Grand potential of free fermions on the CdSO₄ net at T = 1/4

The infinite CdSO₄ net has sites A and B in each cell (r₁,r₂,r₃). The bonds are A–A(0,1,0), A–B, A–B(0,0,−1), B–B(1,0,0) and their translates, where a bare letter means cell 0. Spinless fermions hop with the one-particle matrix h, whose elements are −1 on every bond, with site energies 1 on A and −1 on B measured from the chemical potential. With Boltzmann's constant 1, bound W = −T ln 2 − Ω, where Ω is the grand potential per site.

Bounds are rounded outwards (lower ones down, upper ones up), and the gaps between them come from the printed numbers.

Over h's eigenvalues ε, Ω = ⟨ε⟩/2 − T⟨ln 2cosh(ε/2T)⟩. So W is the mean of g(x) = (1/4) ln cosh(2√x) over the spectrum of x = h². As a sum of T ln(1 + x/ν²) over Matsubara frequencies ν, g has derivatives of alternating sign. The largest absolute row sum of h is 5, so x ≤ 25.

Summing the squares in a row of hᵏ gives the diagonal of h²ᵏ.
h²: 5×1² = 5; h⁴: 5² + 2×2² + 12×1² = 45; h⁶: 2×10² + 9² + 2×8² + 2×3² + 6×2² + 34×1² = 485; h⁸: 45² + 2×24² + 2×16² + 2×14² + 8×13² + 10×4² + 4×3² + 26×2² + 32×1² = 5765.

For k = 0, 1, …, the moments mₖ = ⟨xᵏ⟩ begin 1, 5, 45, 485, 5765, 73205, 976509, 13539377. The means of (25 − x)xᵏ begin 20, 80, 640, 6360, 70920, 853616.

A Gauss, Radau or Lobatto rule replaces the spectrum by a few weighted nodes with the same moments up to order K, fixing none, one or both ends of x's range as nodes. The others are the roots of a polynomial that is orthogonal under the weight which vanishes at those ends. The rule integrates a Hermite interpolant of g, whose remainder has one sign, so rules with a node at 0 give lower bounds and the others upper bounds.
K = 1: Lobatto gives (4/5) g(0) + (1/5) g(25), so W ≥ 0.465.
   Gauss gives g(5), so W ≤ 0.945.
K = 2: Radau gives (4/9) g(0) + (5/9) g(9), so W ≥ 0.737.
   Radau gives (20/21) g(4) + (1/21) g(25) ≈ 0.7874 + 0.1108, so W ≤ 0.899.
K = 3: Lobatto gives (2/5) g(0) + (10/17) g(8) + (1/85) g(25) ≈ 0 + 0.730 + 0.027, so W ≥ 0.757.
   Gauss, from the roots of x² − 13x + 20, gives 0.6590 g((13 − √89)/2) + 0.3410 g((13 + √89)/2) ≈ 0.327 + 0.512, so W ≤ 0.839.
K = 4: Radau, from the roots of 2x² − 35x + 121, gives (36/121) g(0) + 0.4943 g((35 − √257)/4) + 0.2082 g((35 + √257)/4) ≈ 0 + 0.4526 + 0.3357, so W ≥ 0.788.
   Radau, from the roots of 8x² − 95x + 124, gives 0.61085 g((95 − √5057)/16) + 0.3859 g((95 + √5057)/16) + (9/2749) g(25) ≈ 0.268 + 0.555 + 0.008, so W ≤ 0.831.
K = 5: Lobatto, from the roots of 62x² − 1002x + 3087, gives 0.2755 g(0) + 0.4724 g(4.143) + 0.2511 g(12.02) + (83/83935) g(25) ≈ 0 + 0.399 + 0.392 + 0.002, so W ≥ 0.793.
   Gauss, from the roots of 9x³ − 199x² + 1084x − 830, gives 0.4856 g(0.9121) + 0.3907 g(7.247) + 0.1237 g(13.95) ≈ 0.1504 + 0.4582 + 0.2096, so W ≤ 0.819.
K = 6: Radau, from the roots of 415x³ − 11051x² + 82795x − 151703, gives 0.2225 g(0) + 0.3905 g(2.717) + 0.3122 g(9.056) + 0.07481 g(14.86) ≈ 0 + 0.254 + 0.416 + 0.131, so W ≥ 0.801.
   Radau, from the roots of 5315x³ − 110021x² + 551105x − 373918, gives 0.4581 g(0.8019) + 0.3846 g(6.595) + 0.1570 g(13.30) + 0.0003047 g(25) ≈ 0.129 + 0.427 + 0.259 + 0.001, so W ≤ 0.816.

Gaps are relative to the last row's midpoint, W ≈ 0.808, and some odd K are skipped.
K | W ≥ | W ≤ | gap/W
6 | 0.801 | 0.816 | 1.9%
7 | 0.8026 | 0.8117 | 1.1%
8 | 0.8053 | 0.8109 | 0.69%
10 | 0.8068 | 0.8091 | 0.28%
12 | 0.80744 | 0.80833 | 0.11%
14 | 0.80767 | 0.80805 | 0.047%
These rules and 14 exact moments took 0.2 s. The high-temperature series begins 5/2 − 15 + 1552/9 − 156808/63 ≈ −2329, with growing terms. At K = 8, knowing only x ≤ 50 gives W ≤ 0.8113, and having no ceiling W ≤ 0.8117, which multiply the gap by 1.1 and 1.1.

The derivatives of ½√x tanh(√x/2T) and of √x alternate too. At K = 14, the first gives the energy −0.9554 ≤ ⟨H − μN⟩ ≤ −0.9533 per site, hence for the entropy s = (⟨H − μN⟩ − Ω)/T, 0.1022 ≤ s ≤ 0.1122. The second gives −0.972 ≤ Ω ≤ −0.960 at T = 0.